Particular solutions in a convex hexagon

The vertices are A(0, 0), B(5, 0), C(6, 3), D(6, 4), E(5, 5) and F(2, 4), anticlockwise. Enclose the lowest eigenvalues of the continuum −∇² with hard walls.

Bounds are rounded outwards (lower ones down, upper ones up), and the relative error ε is rounded up.

In polar coordinates about a corner, with θ = 0 on the next side and continuous across the polygon, write [ν] = J_ν(0.996r) sin νθ. If ν is a multiple of 180°/angle, this vanishes on both adjacent sides. The sum u of the terms below solves −∇²u = 0.996²u exactly, and is fitted to be small on the walls. Every fit starts from an accurate finite-element estimate of the level.

corner | angle | terms | r, θ at (3.5, 2) | value there
A | 63.43° | 1.19[2.838] | 4.031, 29.7° | 0.523
B | 108.43° | 1.2[1.660] + 0.94[3.320] | 2.500, 55.3° | 0.599
C | 161.57° | −1.93[1.114] + 1.99[2.228] − 1.09[3.342] | 2.693, 111.8° | −1.592
D | 135° | −0.51[4/3] − 1.26[8/3] + 2.43[4] | 3.202, 83.7° | −0.003
E | 116.57° | 0.96[1.544] + 2.08[3.088] | 3.354, 45.0° | 0.847
F | 135° | 1.21[4/3] − 0.24[8/3] | 2.500, 63.4° | 0.628

side | u at its midpoint, corner by corner | proved bound on its size along the side
AB | −0.719 + 0.627 + 0.104 − 0.021 = −0.009 | 0.026
BC | 0.126 + 0.252 − 0.418 + 0.056 = 0.016 | 0.037
CD | −0.233 + 0.079 + 0.024 + 0.167 = 0.037 | 0.037
DE | −0.252 + 0.284 − 0.149 + 0.131 = 0.014 | 0.025
EF | 0.098 + 0.324 + 0.014 − 0.430 = 0.006 | 0.022
FA | −0.320 + 0.550 − 0.823 + 0.598 = 0.005 | 0.022

On the disc of radius 2 about (3.5, 2), the angular mean of u is 1.002 J₀(0.996r), whose square integrates to 1.002²π×2²(J₀² + J₁²), with J₀ = 0.229 and J₁ = 0.577 at the rim. So ‖u‖ ≥ 2.20. Then ε = (wall maximum)√area/‖u‖ ≤ 0.037√20.5/2.20 ≤ 0.077, and Moler–Payne puts a level between 0.996²/(1 ± ε), in [0.92, 1.08]. It is λ₁, since finite elements prove λ₂ ≥ 2.13. Longer sums, with the wavenumber refitted, give:

terms | relative error ε | lower | upper | time
16 | 0.085 | 0.91 | 1.09 | 0.2 s
24 | 0.0044 | 0.9959 | 1.0048 | 0.2 s
32 | 0.00054 | 0.9998 | 1.0010 | 0.2 s
40 | 1.1×10⁻⁵ | 1.000359 | 1.000382 | 0.4 s
48 | 1.8×10⁻⁶ | 1.0003690 | 1.0003727 | 0.5 s

With one corner left out and all 32 terms placed at the others, ε is 0.025 without F (ν = 4/3), 0.014 without C (ν = 1.114), 0.0079 without B (ν = 1.660), 0.0075 without D (ν = 4/3), 0.0067 without E (ν = 1.544) and 0.00029 without A (ν = 2.838).

Higher levels are enclosed in the same way, and numbered by finite-element bounds on their neighbours.

level | the one before ≤ | the next ≥ | ε, 48 terms | enclosure
2 | 1.01 | 2.80 | 5.8×10⁻⁶ | 2.149036 to 2.149062
3 | 2.15 | 3.50 | 3.0×10⁻⁶ | 2.836445 to 2.836463
4 | 2.84 | 4.68 | 7.1×10⁻⁶ | 3.560587 to 3.560638